Density-matrix bounds for HCNH as the C–N bond stretches, (7e, 7o)

The model geometry is planar Cs, with these bond lengths in Å: C–N 1.23; C–H1 1.11; N–H2 1.03. Angles: H1–C–N 125°, H2–N–C 118°. Dihedral: H1–C–N–H2 180°. From there C–N is set to r = 1.23, 1.5, 1.8, 2.1, 2.5 and 3.1 Å, the pieces moving rigidly. At each point H is the Coulomb Hamiltonian of 7 electrons in the 7 natural orbitals of a ²A′ CASSCF/cc-pVDZ solution, with 4 inner orbitals (4 a′) kept full. This finite model is defined by its integrals in double precision, and its lower bounds say nothing about the continuum.

Orbitals at 1.23 Å (Cs labels; main atomic weights):
1 (a′): σ(C–N, C–H1); C 2s 45%, N 2p 39%
2 (a′): σ(C–N, C–H1); C 2p 48%, H1 1s 28%
3 (a″): π(C–N); N 2p 58%, C 2p 42%
4 (a′): on C; C 2p 63%, C 2s 17%
5 (a″): π*(C–N); C 2p 57%, N 2p 42%
6 (a′): σ*(C–H1); H1 1s 52%, C 2p 29%
7 (a′): σ*(C–N); C 2p 33%, N 2p 23%, N 2s 19%

E(r) is H's lowest doublet eigenvalue, in millihartree (mEh) from −93.402 hartree. The correlation energy will mean its depth below Φ, the high-spin determinant of these orbitals with most weight in that state. How do the lower bounds hold up along this path, and what do they prove about its shape?

Energy bounds are rounded outwards (lower ones down, upper ones up). The gaps and percentages that follow come from the printed numbers.

⟨H⟩ is linear in the one- and two-electron density matrices (the moments), so its minimum under conditions that every state obeys is a lower bound, here certified in interval arithmetic. The minimizing moments are called the optimum. With annihilators a, occupations n = a†a and their total N, ⟨B†B⟩ ≥ 0 for any linear combination B of monomials aa (D), a†a† (Q) or a†a (G). For aaa (T1) or a†aa (T2), the three-electron terms cancel in ⟨B†B + BB†⟩ ≥ 0. With S_z = S = 1/2, the sum rules are ⟨X(N↑ − 4)⟩ = ⟨X(N↓ − 3)⟩ = ⟨XS₊⟩ = 0 for X = 1 or a†a.

Full CI gives the trial state Ψ (²A′), which is numerically exact, so the gaps below are the lower bounds' own slack.
r | natural occupations | weight of Φ | correlation energy | E ≤
1.23 Å | 1.98 1.98 1.93 1.00 0.07 0.02 0.02 | 0.94 | 84.2 | −84.373
1.5 Å | 1.98 1.96 1.84 1.00 0.16 0.04 0.02 | 0.88 | 122 | −39.924
1.8 Å | 1.98 1.91 1.66 1.00 0.34 0.09 0.02 | 0.75 | 177 | 46.229
2.1 Å | 1.98 1.79 1.42 1.01 0.57 0.21 0.02 | 0.59 | 241 | 104.91
2.5 Å | 1.98 1.92 1.14 1.00 0.86 0.07 0.02 | 0.44 | 238 | 133.711
3.1 Å | 1.98 1.93 1.04 1.00 0.96 0.07 0.02 | 0.38 | 279 | 131.533
At 2.1 Å, 2.5 Å and 3.1 Å, Φ is a poor reference. It may lie well above the Hartree–Fock determinant, which would make the relative gaps there look smaller.

Lower bounds, with each gap as a share of the correlation energy:
r | DQ | DQG | DQG+T1 | DQG+T1+T2
1.23 Å | −294 (249%) | −94.71 (12%) | −86.73 (2.8%) | −84.588 (0.26%)
1.5 Å | −377 (276%) | −55.78 (13%) | −44.66 (3.9%) | −40.600 (0.55%)
1.8 Å | −511 (315%) | 24.0 (13%) | 37.97 (4.7%) | 44.583 (0.93%)
2.1 Å | −642 (310%) | 80.1 (10%) | 94.91 (4.1%) | 102.54 (0.98%)
2.5 Å | −722 (360%) | 117.37 (6.9%) | 128.81 (2.1%) | 133.053 (0.28%)
3.1 Å | −795 (332%) | 119.04 (4.5%) | 128.71 (1.0%) | 131.393 (0.050%)
mean seconds | 0.5 | 0.8 | 1.7 | 13

Next is the DQG optimum, uncertified. An eigenvalue is the least value of a condition's mean square over B with coefficients of norm 1 (– if above −10⁻⁵). At 2.1 Å another doublet is so close that the optimum may resemble a mixture of states.
r | DQG gap | largest difference from Ψ's occupations | T1 eigenvalue | T2 eigenvalue | gap closed by T1
1.23 Å | 10.337 | 0.011 | −0.0072 | −0.011 | 77%
1.5 Å | 15.856 | 0.019 | −0.012 | −0.016 | 70%
1.8 Å | 22.229 | 0.014 | −0.018 | −0.027 | 63%
2.1 Å | 24.81 | 0.061 | −0.039 | −0.052 | 60%
2.5 Å | 16.341 | 0.070 | −0.037 | −0.038 | 70%
3.1 Å | 12.493 | 0.042 | −0.033 | −0.038 | 77%

At 1.23 Å, Ψ has the leading weights |2221000⟩ 0.944, |2201200⟩ 0.025, |2111101⟩ 0.0041 (digits are occupations of that point's natural orbitals, in order). The DQG optimum violates T1, for example on orbitals 1 [σ(C–N, C–H1)], 3 [π(C–N)] and 5 [π*(C–N)]. For B = a₅↓a₃↓a₁↓ (braces are anticommutators), {B†, B} = n₁↓n₃↓n₅↓ + (1−n₁↓)(1−n₃↓)(1−n₅↓) = 1 − n₁↓ − n₃↓ − n₅↓ + n₁↓n₃↓ + n₁↓n₅↓ + n₃↓n₅↓ has the mean 0.0003 in Ψ, but −0.0014 in that optimum. Alone, this inequality gives E ≥ −94.67, closing 0.4% of the gap.

That optimum also violates T2, for example on orbitals 1, 2 [σ(C–N, C–H1)], 3 [π(C–N)] and 6 [σ*(C–H1)]. Take B₁ = a†₃↑a₆↑a₂↓ and B₂ = a†₃↑a₆↑a₁↓.
rounded mean of | Ψ | DQG
{B₁†, B₁} = n₂↓(1−n₃↑)n₆↑ + (1−n₂↓)n₃↑(1−n₆↑) = n₃↑ − n₂↓n₃↑ + n₂↓n₆↑ − n₃↑n₆↑ | 0.0033 | 0.0015
{B₂†, B₂} = n₁↓(1−n₃↑)n₆↑ + (1−n₁↓)n₃↑(1−n₆↑) | 0.0039 | 0.0002
{B₁†, B₂} = [(1−n₃↑)n₆↑ − n₃↑(1−n₆↑)]a†₂↓a₁↓ = −(n₃↑ − n₆↑)a†₂↓a₁↓ | −0.0024 | −0.0026
In the last column the cross term's size exceeds the Cauchy–Schwarz limit √(0.0015×0.0002) = 0.0005. For B = B₁ + B₂, ⟨B†B + BB†⟩ = 0.0015 + 0.0002 − 2×0.0026 = −0.0035, against 0.0024 in Ψ. Alone, this 2×2 block gives E ≥ −94.68, closing 0.3% of the gap.

At 2.1 Å, where the DQG gap is largest in mEh, Ψ has the leading weights |2221000⟩ 0.587, |2201200⟩ 0.179, |2211100⟩ 0.070. The DQG optimum violates T1, for example on orbitals 2 [σ(C–N)], 3 [π(C–N)], 5 [π*(C–N)] and 6 [σ*(C–N)]. Take B₁ = a₆↑a₃↓a₂↑ and B₂ = a₆↑a₅↑a₂↓.
rounded mean of | Ψ | DQG
{B₁†, B₁} = n₂↑n₃↓n₆↑ + (1−n₂↑)(1−n₃↓)(1−n₆↑) = 1 − n₂↑ − n₃↓ − n₆↑ + n₂↑n₃↓ + n₂↑n₆↑ + n₃↓n₆↑ | 0.040 | 0.025
{B₂†, B₂} = n₂↓n₅↑n₆↑ + (1−n₂↓)(1−n₅↑)(1−n₆↑) | 0.004 | −0.001
{B₁†, B₂} = [n₆↑ + (1−n₆↑)]a†₂↑a†₃↓a₅↑a₂↓ = a†₂↑a†₃↓a₅↑a₂↓ | 0.005 | −0.013
The last column's −0.001 for B₂ is already impossible, and the cross term makes it worse. For B = B₁ + 2B₂, ⟨B†B + BB†⟩ = 0.025 − 4×0.001 − 4×0.013 = −0.031, against 0.076 in Ψ. Alone, this 2×2 block gains next to nothing.

That optimum also violates T2, for example on orbitals 2 [σ(C–N)], 4 [on C], 5 [π*(C–N)] and 6 [σ*(C–N)]. Take B₁ = a†₅↑a₆↓a₄↑ and B₂ = a†₅↑a₆↓a₂↑.
rounded mean of | Ψ | DQG
{B₁†, B₁} = n₄↑(1−n₅↑)n₆↓ + (1−n₄↑)n₅↑(1−n₆↓) = n₅↑ − n₄↑n₅↑ + n₄↑n₆↓ − n₅↑n₆↓ | 0.077 | 0.095
{B₂†, B₂} = n₂↑(1−n₅↑)n₆↓ + (1−n₂↑)n₅↑(1−n₆↓) | 0.025 | 0.005
{B₁†, B₂} = [(1−n₅↑)n₆↓ − n₅↑(1−n₆↓)]a†₄↑a₂↑ = −(n₅↑ − n₆↓)a†₄↑a₂↑ | −0.031 | −0.037
In the last column the cross term's size exceeds the Cauchy–Schwarz limit √(0.095×0.005) = 0.022. For B = B₁ + 2B₂, ⟨B†B + BB†⟩ = 0.095 + 4×0.005 − 4×0.037 = −0.033, against 0.053 in Ψ. Alone, this 2×2 block gains next to nothing.

At 3.1 Å, Ψ has the leading weights |2221000⟩ 0.379, |2201200⟩ 0.340, |2211100⟩ 0.235. The DQG optimum violates T1, for example on orbitals 2 [on C], 3 [π(C–N)], 5 [π*(C–N)] and 6 [C 2p]. Take B₁ = a₆↓a₅↑a₂↓ and B₂ = a₆↑a₃↓a₂↓.
rounded mean of | Ψ | DQG
{B₁†, B₁} = n₂↓n₅↑n₆↓ + (1−n₂↓)(1−n₅↑)(1−n₆↓) = 1 − n₂↓ − n₅↑ − n₆↓ + n₂↓n₅↑ + n₂↓n₆↓ + n₅↑n₆↓ | 0.002 | 0.009
{B₂†, B₂} = n₂↓n₃↓n₆↑ + (1−n₂↓)(1−n₃↓)(1−n₆↑) | 0.001 | 0.005
{B₁†, B₂} = [n₂↓ + (1−n₂↓)]a†₅↑a†₆↓a₆↑a₃↓ = a†₅↑a†₆↓a₆↑a₃↓ | 0.000 | −0.025
In the last column the cross term's size exceeds the Cauchy–Schwarz limit √(0.009×0.005) = 0.007. For B = B₁ + B₂, ⟨B†B + BB†⟩ = 0.009 + 0.005 − 2×0.025 = −0.036, against 0.003 in Ψ. Alone, this 2×2 block, the better of two tried, gives E ≥ 119.30, closing 2.1% of the gap.

One point's lower bound and another's upper bound enclose E(3.1 Å) − E(1.23 Å), which the trial energies put at 215.906.
conditions | at least | at most | width over that
DQG | 119.04 − (−84.373) = 203.413 | 131.533 − (−94.71) = 226.243 | 11%
DQG+T1 | 128.71 − (−84.373) = 213.083 | 131.533 − (−86.73) = 218.263 | 2.4%
DQG+T1+T2 | 131.393 − (−84.373) = 215.766 | 131.533 − (−84.588) = 216.121 | 0.16%
DQG proves that 1.23 Å is the lowest of these points in this orbital space, whereas DQ cannot rule out 1.5 Å, 1.8 Å, 2.1 Å, 2.5 Å or 3.1 Å.